The ground-state spin of Fe₁₀ as a supertetrahedron

All 10 sites are Fe³⁺ (s = 5/2). H = Σ J Sᵢ·Sⱼ over 24 bonds (model values, cm⁻¹):
J = 50 on 1–5, 1–6, 1–7, 2–5, 2–8, 2–9, 3–6, 3–8, 3–10, 4–7, 4–9, 4–10
J = 20 on 5–6, 5–7, 5–8, 5–9, 6–7, 6–8, 6–10, 7–9, 7–10, 8–9, 8–10, 9–10
Without diagonalizing, which total spin from 0 to 25 has the least energy E(S)? M is the total Sᶻ.

Bounds, including those in the coupled state's steps, are rounded outwards (lower ones down, upper ones up). Differences and the percentage come from the printed bounds.

Lieb–Mattis fails on the loop 1–5–6–1, with its 3 antiferromagnetic bonds. A best collinear state turns 5…10 down and frustrates 12 bonds, for an energy −5250 + 2×1500 = −2250 and |M| = 5.

S(A) sums the spins on the sites A, and a ⊗ b → c gives the sizes of two spins and of their sum. In a coupled state Sᵢ acts as gᵢS(A) (projection theorem), with g = 1 at first. Joining A to B adds the energy K times the product S(A)·S(B), where K = Σ J gᵢgⱼ over the bonds between them:
  Align S(1,4) to 5: g = 1/2.
  Align S(2,3) to 5: g = 1/2.
  Align S(5,10) to 5: g = 1/2.
  Align S(6,9) to 5: g = 1/2.
  S(5,10) with S(6,9), 5 ⊗ 5 → 7: product (56 − 30 − 30)/2 = −2, K = 4×20×(1/2)×(1/2) = 20, energy −40; g scales by 1/2 and 1/2.
  S(2,3) with S₈, 5 ⊗ 5/2 → 5/2: product (8.75 − 30 − 8.75)/2 = −15, K = 2×50×(1/2) = 50, energy −750; g scales by (30 − 15)/8.75 = 12/7 and −5/7.
  S(2,3,8) with S(5,6,9,10), 5/2 ⊗ 7 → 9/2: product (24.75 − 8.75 − 56)/2 = −20, K = 4×50×(1/4)×(6/7) + 4×20×(−5/7)×(1/4) = 200/7, energy −4000/7; g scales by (8.75 − 20)/24.75 = −5/11 and 16/11.
  S(2,3,5,6,8,9,10) with S₇, 9/2 ⊗ 5/2 → 7: product (56 − 24.75 − 8.75)/2 = 11.25, K = 4×20×(4/11) = 320/11, energy 3600/11; g scales by (24.75 + 11.25)/56 = 9/14 and 5/14.
  S(1,4) with S(2,3,5…10), 5 ⊗ 7 → 2: product (6 − 30 − 56)/2 = −40, K = 4×50×(18/77)×(1/2) + 2×50×(5/14)×(1/2) = 3175/77, energy < −1649.35.
So min E ≤ −40 − 750 − 4000/7 + 3600/11 − 1649.35 < −2683.5, with S = 2. A matrix-product state certifies E(2) ≤ −2838.6. Any sector with a lower bound above that is out.

Split H − 237M into solvable pieces and their symmetry images, whose minima add up to a lower bound. M′ is a piece's own M:
  4 S₁·S₅ − 8M′ is least at 5/2 ⊗ 5/2 → 1: 4×(−7.75) − 8×1 = −39; likewise S₁·S₆, S₁·S₇, S₂·S₅, S₂·S₈, S₂·S₉, S₃·S₆, S₃·S₈, S₃·S₁₀, S₄·S₇, S₄·S₉ and S₄·S₁₀
  6 S₅·S(1,2) − 21M′ is least at 5/2 ⊗ 5 → 5/2: 6×(−15) − 21×(5/2) = −142.5; likewise S₆·S(1,3), S₇·S(1,4), S₈·S(2,3), S₉·S(2,4) and S₁₀·S(3,4)
  10 S(1,5,6)² − 50M′ is least at spin 3/2: 10×3.75 − 50×(3/2) = −37.5 [12 images]
Bonds in several pieces get their full J: 2×20 + 6 + 4 = 50 on 1–5 (and bonds equivalent by symmetry). The pieces' fields total 3×50 + 3×21 + 3×8 = 237 on 1, 2, 3, 4; 4×50 + 21 + 2×8 = 237 on 5…10. Subtract the squares' s(s+1) terms, 3150. The sum is −12×39 − 6×142.5 − 12×37.5 − 3150 = −4923, so at M = S, E(S) ≥ −4923 + 237S. That reaches −2838.6 at S ≈ 8.79, and excludes S ≥ 9.

A moment bound minimizes ⟨H⟩ requiring only ⟨O†O⟩ ≥ 0 for spin polynomials O of a given degree (at degree 3, scalars and vectors on connected sites), and that S² acts as S(S+1) in the moments used. Optimality adds two facts about a sector's lowest state: ⟨[H, Sᵢ·Sⱼ×Sₖ]⟩ = 0, and ⟨[O, [H, O]]⟩ ≥ 0 for O = Σ c Sᵢ·Sⱼ. Certified bounds on E(S) (costs are for S = 2), with a dash where one wasn't run:
S | multiplets | degree 1 (5 moments, <0.1 s) ≥ | degree 2 (69, <0.1 s) ≥ | + optimality (69, 0.2 s) ≥ | + degree 3 (543, 2 s) ≥ | trial ≤
0 | 70,146 | −3181.8 | −2863.1 | −2859.3 | −2824.6 | –
1 | 204,050 | −3225.9 | −2871.8 | −2871.0 | −2845.0 | −2824.5
2 | 319,725 | −3237.3 | −2872.6 | −2872.3 | −2851.6 | −2838.6
3 | 407,925 | −3235.0 | −2863.5 | −2862.4 | −2843.0 | −2834.4
4 | 463,155 | −3214.6 | −2835.0 | – | – | –
5 | 484,155 | −3174.1 | −2786.1 | – | – | –
6 | 473,670 | −3062.6 | −2637.8 | – | – | –
7 | 437,590 | −2887.6 | −2456.2 | – | – | –
8 | 383,670 | −2687.6 | – | – | – | –
The spins not listed are already excluded.

Degree 1 removes S = 8; degree 2 removes S = 4 to 7; optimality removes none; degree 3 removes S = 0. E(2) is enclosed to 13 cm⁻¹ (0.46% of 2838.6). The bounds don't decide among S = 1, 2 and 3. The trial energy for S = 3 is 4.2 cm⁻¹ above that for 2, and E(3) is enclosed to 8.6. The collinear 5 is ruled out.

Uncertified mean ⟨Sᶻᵢ⟩ at M = S = 2 in the last relaxation (trial state in brackets): −1.41 (−1.47) on {1,2,3,4}, 1.27 (1.31) on {5…10}. Over all sites they add up to M, apart from rounding.